Solvable potentials from below for a three-term power-law potential on the half-line

(a) A particle on the half-line x > 0, with ψ(0) = 0, has H = −d²/dx² + V with V = x²/4 − x/2 + 4/x (ħ²/2m = 1). E₀ < E₁ < … are its levels. Bound the first levels from below, each by its own solvable potential, and enclose the spacing E₁ − E₀.
(b) As in (a), with V = 2x² − x/2 + 4/x.

Bounds are rounded outwards (lower ones down, upper ones up). Percentages and bounds on E₁ − E₀ come from the rounded numbers as printed.

(a) Writing ψ = xf(x) makes f a radial function in 3 dimensions, with ∇²f = f″ + 2f′/x and weight x².

By the min–max principle, V ≥ V₀ + C everywhere puts each level at least C above the matching level of V₀. The best V₀ can differ for each n.

Level n = 0. The harmonic potential V₀ = x²/16 has levels eₙ = (1/4)(4n + 3). Since
  x(V − V₀ − 22/15) = 3x³/16 − x²/2 − 22x/15 + 4 = (x − 8/3)²(3x/16 + 9/20) + (1/20)(x − 4)² ≥ 0
min–max gives E₀ ≥ 3/4 + 22/15 = 133/60.

Level n = 1. The harmonic potential V₀ = x²/9 has levels eₙ = (1/3)(4n + 3). Since
  x(V − V₀ − 16/15) = 5x³/36 − x²/2 − 16x/15 + 4 = (x − 16/5)²(5x/36 + 7/18) + 4/225 ≥ 0
min–max gives E₁ ≥ 7/3 + 16/15 = 17/5.

Level n = 2. With the same comparison to V₀ = x²/9, min–max gives E₂ ≥ 11/3 + 16/15 = 71/15.

Upper bounds. The eigenvalues of H on any two-dimensional subspace, its Ritz values, lie above E₀ and E₁ in turn. Take φ = x⁴ e^(−2x) and the orthogonal χ = (x − 11/4)φ. Matrix elements are taken as (g, Hh) = ∫(g′h′ + Vgh). Averaging over the normalized φ², ⟨xⁿ⁺¹⟩/⟨xⁿ⟩ = (n + 11)/4, so ⟨1/x²⟩ = 8/45, ⟨1/x⟩ = 2/5, ⟨x⟩ = 11/4, ⟨x²⟩ = 33/4, ⟨x³⟩ = 429/16 and ⟨x⁴⟩ = 3003/32. Then
  (φ, Hφ) = ⟨x²/4 − x/2 + 4 − 12/x + 16/x²⟩ = 33/16 − 11/8 + 4 − 24/5 + 128/45 = 1967/720
  (φ, Hχ) = ⟨x³/4 − 19x²/16 + 43x/8 − 25 + 53/x − 44/x²⟩ = 429/64 − 627/64 + 473/32 − 25 + 106/5 − 352/45 = 47/720
  (χ, Hχ) = ⟨x⁴/4 − 15x³/8 + 553x²/64 − 1337x/32 + 529/4 − 803/(4x) + 121/x²⟩ = 3003/128 − 6435/128 + 18249/256 − 14707/128 + 529/4 − 803/10 + 968/45 = 34967/11520
  ‖χ‖² = ⟨x² − 11x/2 + 121/16⟩ = 33/4 − 121/8 + 121/16 = 11/16
The Ritz values solve (E − 1967/720)(E − 34967/7920) = 2209/356400, so E₀ ≤ 4717/1320 − √((1333/1584)² + 2209/356400) < 2.73 and E₁ ≤ 4717/1320 + √((1333/1584)² + 2209/356400) < 4.42.

So 2.21 ≤ E₀ ≤ 2.73 and 3.40 ≤ E₁ ≤ 4.42, which gives 0.67 ≤ E₁ − E₀ ≤ 2.21. Numerically (not certified) the levels are 2.685, 4.250 and 5.878, so the lower bounds 2.21, 3.40 and 4.73 miss by 30%, 54% and 73% of the first spacing.

(b) Level n = 0. The harmonic potential V₀ = x² has levels eₙ = 4n + 3. Since
  x(V − V₀ − 4) = x³ − x²/2 − 4x + 4 = (x − 4/3)²(x + 13/6) + 4/27 ≥ 0
min–max gives E₀ ≥ 3 + 4 = 7.

Level n = 1. The harmonic potential V₀ = 25x²/16 has levels eₙ = (5/4)(4n + 3). Since
  x(V − V₀ − 8/3) = 7x³/16 − x²/2 − 8x/3 + 4 = (x − 2)²(7x/16 + 71/96) + (49/96)(x − 10/7)² ≥ 0
min–max gives E₁ ≥ 35/4 + 8/3 = 137/12.

Level n = 2. The harmonic potential V₀ = 16x²/9 has levels eₙ = (4/3)(4n + 3). Since
  x(V − V₀ − 5/3) = 2x³/9 − x²/2 − 5x/3 + 4 = (x − 5/2)²(2x/9 + 11/18) + 13/72 ≥ 0
min–max gives E₂ ≥ 44/3 + 5/3 = 49/3.

Upper bounds. Take φ = x⁴ e^(−4x) and the orthogonal χ = (x − 11/8)φ. Averaging over the normalized φ², ⟨xⁿ⁺¹⟩/⟨xⁿ⟩ = (n + 11)/8, so ⟨1/x²⟩ = 32/45, ⟨1/x⟩ = 4/5, ⟨x⟩ = 11/8, ⟨x²⟩ = 33/16, ⟨x³⟩ = 429/128 and ⟨x⁴⟩ = 3003/512. Then
  (φ, Hφ) = ⟨2x² − x/2 + 16 − 28/x + 16/x²⟩ = 33/8 − 11/16 + 16 − 112/5 + 512/45 = 6059/720
  (φ, Hχ) = ⟨2x³ − 13x²/4 + 267x/16 − 54 + 117/(2x) − 22/x²⟩ = 429/64 − 429/64 + 2937/128 − 54 + 234/5 − 704/45 = 581/5760
  (χ, Hχ) = ⟨2x⁴ − 6x³ + 677x²/32 − 10361x/128 + 573/4 − 1727/(16x) + 121/(4x²)⟩ = 3003/256 − 1287/64 + 22341/512 − 113971/1024 + 573/4 − 1727/20 + 968/45 = 109079/46080
  ‖χ‖² = ⟨x² − 11x/4 + 121/64⟩ = 33/16 − 121/32 + 121/64 = 11/64
The Ritz values solve (E − 6059/720)(E − 109079/7920) = 337561/5702400, so E₀ ≤ 3661/330 − √((4243/1584)² + 337561/5702400) < 8.5 and E₁ ≤ 3661/330 + √((4243/1584)² + 337561/5702400) < 13.8.

So 7.0 ≤ E₀ ≤ 8.5 and 11.4 ≤ E₁ ≤ 13.8, which gives 2.9 ≤ E₁ − E₀ ≤ 6.8. Numerically (not certified) the levels are 8.07, 13.11 and 18.30, so the lower bounds 7.0, 11.4 and 16.3 miss by 21%, 34% and 40% of the first spacing.